Choosing moments to bound the energy of a C₁₂H₁₂ hydrocarbon with one heptagon in the Pariser–Parr–Pople model

The molecule is C₁₂H₁₂, with the SMILES C=CC1=CC(=C)C=C(C=C)C=C1. Its 12 carbons, numbered in that order, have one π orbital each, and the 12 bonds are 1–2–3–4–5–6, 7–8–9–10, 11–12, 3–12, 5–7 and 8–11. The Hamiltonian is H = −Σ tᵢⱼhᵢⱼ + U Σ nᵢ↑nᵢ↓ + Σ Vᵢⱼ(nᵢ − 1)(nⱼ − 1), where hᵢⱼ = Σσ (c†ᵢσ cⱼσ + h.c.) hops along a bond. The hopping tᵢⱼ is 2.2 eV on 2–3, 3–12, 4–5, 5–7, 8–9 and 8–11, and 2.6 eV on the other bonds, with U = 11.26 eV. The geometry is idealized as flat, with bonds of 1.4 Å, regular rings, radial bonds from the rings and 120° angles in the chains; 1–2–3–4 and 7–8–9–10 are trans. The last sum has each pair of atoms once. At r Å apart, Vᵢⱼ is Ohno's form U/√(1 + (Ur/14.4)²) rounded to 0.01 eV, which at the shortest distances gives 7.59 eV at 1.40 Å, 5.35 eV at 2.37 Å and 5.25 eV at 2.425 Å.

E₀ is the lowest energy of this finite lattice model with 12 π electrons. Which of eight families of constraints raise a lower bound on it most?

Bounds are rounded outwards (lower ones down, upper ones up), and in the table of candidates, shares between 1.5% and 2% are rounded down. Unless stated otherwise, gaps and percentages come from the printed numbers.

The Hückel levels are −5.309, −4.196, −3.637, −2.600, −1.877, −0.701, 1.188, 1.400, 2.600, 3.286, 4.885 and 4.961 eV, so 12 free electrons close a shell below a gap of 1.889 eV, at a total of −36.64 eV. With the interaction, the best determinant found gives E₀ ≤ −24.3454 eV, and a Lanczos vector of spin 0 over 853,776 determinants gives E₀ ≤ −26.3040 eV. Their difference, 1.9586 eV, serves as the correlation energy.

A ground state makes the matrix ⟨A†B⟩ positive semidefinite for A, B in any list of operators, and has ⟨A†(Σnᵢ − 12)⟩ = 0, so the least ⟨H⟩ under these conditions is a lower bound. The first list has 1, cᵢσ, nᵢ, nᵢ↑nᵢ↓, cᵢ↑cᵢ↓, the spins Sᵢ and their adjoints. Averaging over spin rotations and the symmetry (1↔10, 2↔9, 3↔8, 4↔7, 11↔12) leaves 261 unknown moments, and the bound is −36.5551 eV. No state has the optimal moments found. They make atom 2 empty, single and double with probabilities p₀ = 0.000, p₁ = 1.000 and p₂ = 0.000, for which Cauchy–Schwarz limits √(⟨h₁₂⟩² + ⟨h₂₃⟩²) to √(8p₁)(√p₀ + √p₂) = 0.00, yet they have √(1.835² + 0.765²) = 1.99.

At atom 3 the equations of motion are
  [c₃↑, H] = −2.2c₂↑ − 2.6c₄↑ − 2.2c₁₂↑ + 11.26n₃↓c₃↑ + φc₃↑,
  [n₃↓c₃↑, H] = 11.26n₃↓c₃↑ + φn₃↓c₃↑ − 2.2(n₃↓c₂↑ − S⁻₃c₂↓ + c†₂↓c₃↑c₃↓) − 2.6(n₃↓c₄↑ − S⁻₃c₄↓ + c†₄↓c₃↑c₃↓) − 2.2(n₃↓c₁₂↑ − S⁻₃c₁₂↓ + c†₁₂↓c₃↑c₃↓),
where φ = 7.59(n₂ − 1) + 7.59(n₄ − 1) + 7.59(n₁₂ − 1) + 5.25(n₁ − 1) + … is the potential of the other atoms.
They suggest some of these eight candidates, each taken together with adjoints, spin-rotated images and i ↔ j:
- Hubbard operators: nᵢ↓cᵢ↑ on the 12 atoms
- bond hops: c†ᵢσ cⱼσ′ on the 12 bonds
- spin-dressed electrons: Sᶻᵢcⱼ↑ + S⁻ᵢcⱼ↓ on the 12 bonds
- charge-dressed electrons: nᵢcⱼ↑ on the 12 bonds
- spin twists: Sᵢ×Sⱼ on the 12 bonds
- distant charge dressings: nᵢcₖ↑ on the 15 pairs i, k two bonds apart
- three-site density matrices: ρ ⪰ 0 on the 15 connected triples
- stationarity conditions: ⟨[H, A†B]⟩ = 0, true of any eigenstate, for A and B of the form cᵢ↑ or nᵢ↓cᵢ↑

Each round tries every candidate left. The table gives the share of the remaining gap that it closes, and the best is kept. A row ends when its family is kept. We stop after six rounds. Figures for sets whose bounds aren't printed use unrounded values.

candidate | round 1 | round 2 | round 3 | round 4 | round 5 | round 6
Hubbard operators | 60% | 15% | 11% | 9% | 19%
bond hops | 83%
spin-dressed electrons | 0% | 22%
charge-dressed electrons | 50% | 15% | 13% | 16%
spin twists | 0% | 0% | 1% | 1.7% | 1% | 1%
distant charge dressings | 1% | 0.1% | 4% | 8% | 8% | 22%
three-site density matrices | 59% | 20% | 37%
stationarity conditions | 0% | <0.1% | 0.1% | <0.1% | <0.1% | <0.1%

round | added | moments | largest block | seconds for the kept set | E₀ ≥ | gap/correlation energy
1 | bond hops | 591 | 27 | 0.6 | −28.0682 | 90%
2 | spin-dressed electrons | 825 | 27 | 1.2 | −27.6789 | 70%
3 | three-site density matrices | 1266 | 27 | 2.7 | −27.1712 | 44%
4 | charge-dressed electrons | 1666 | 33 | 6.3 | −27.0349 | 37%
5 | Hubbard operators | 1906 | 40 | 8.1 | −26.8941 | 30%
6 | distant charge dressings | 2863 | 55 | 21 | −26.7617 | 23%

The spin-dressed electrons work together with the bond hops: they raise the bound by under 0.001 eV in round 1, but by 0.3893 eV in round 2. Once the bond hops are in, the gain from Hubbard operators falls from 6.171 eV to 0.260 eV. Leaving one family out of the final set multiplies its gap by 1.60 (bond hops), 1.58 (spin-dressed electrons), 1.19 (three-site density matrices), 1.49 (charge-dressed electrons), 1.46 (Hubbard operators) and 1.29 (distant charge dressings).

Here are some uncertified moments of the optima found, beside the symmetry-averaged trial state's. Some spin correlations are left out.

moment | round 1 | round 2 | round 6 | trial state
⟨n₁⟩ | 1.001 | 1.000 | 1.000 | 1.000
⟨n₂⟩ | 1.001 | 1.003 | 1.001 | 1.001
⟨n₃⟩ | 1.002 | 1.002 | 1.002 | 1.005
⟨n₄⟩ | 0.996 | 0.983 | 0.982 | 0.975
⟨n₅⟩ | 1.005 | 1.007 | 1.013 | 1.014
⟨n₁↑n₁↓⟩ | 0.158 | 0.158 | 0.162 | 0.165
⟨n₂↑n₂↓⟩ | 0.178 | 0.182 | 0.182 | 0.182
⟨n₃↑n₃↓⟩ | 0.187 | 0.197 | 0.196 | 0.199
⟨n₄↑n₄↓⟩ | 0.164 | 0.170 | 0.164 | 0.169
⟨n₅↑n₅↓⟩ | 0.189 | 0.206 | 0.204 | 0.204
⟨h₁₂⟩ | 1.717 | 1.726 | 1.754 | 1.783
⟨h₂₃⟩ | 0.749 | 0.734 | 0.667 | 0.620
⟨h₃₄⟩ | 1.443 | 1.459 | 1.476 | 1.576
⟨h₃,₁₂⟩ | 0.953 | 0.851 | 0.789 | 0.676
⟨h₄₅⟩ | 0.925 | 0.867 | 0.766 | 0.662
⟨S₁·S₂⟩ | – | −0.419 | −0.440 | −0.449
⟨S₂·S₃⟩ | – | −0.073 | −0.077 | −0.061
⟨S₃·S₄⟩ | – | −0.289 | −0.325 | −0.349
⟨S₃·S₁₂⟩ | – | −0.092 | −0.114 | −0.067

The mean occupations per one-electron orbital, each rounded on its own, are:

level | round 1 | round 2 | round 6 | trial state
−5.309 | 1.993 | 1.975 | 1.973 | 1.976
−4.196 | 1.973 | 1.966 | 1.966 | 1.957
−3.637 | 1.990 | 1.971 | 1.960 | 1.944
−2.600 | 1.975 | 1.955 | 1.938 | 1.942
−1.877 | 1.954 | 1.952 | 1.910 | 1.912
−0.701 | 1.897 | 1.880 | 1.715 | 1.830
1.188 | 0.094 | 0.099 | 0.201 | 0.108
1.400 | 0.060 | 0.078 | 0.168 | 0.139
2.600 | 0.014 | 0.047 | 0.061 | 0.058
3.286 | 0.036 | 0.034 | 0.059 | 0.074
4.885 | 0.007 | 0.022 | 0.026 | 0.031
4.961 | 0.008 | 0.022 | 0.024 | 0.029

With the multipliers checked in interval arithmetic, the families kept give −26.7617 ≤ E₀ ≤ −26.3040 eV.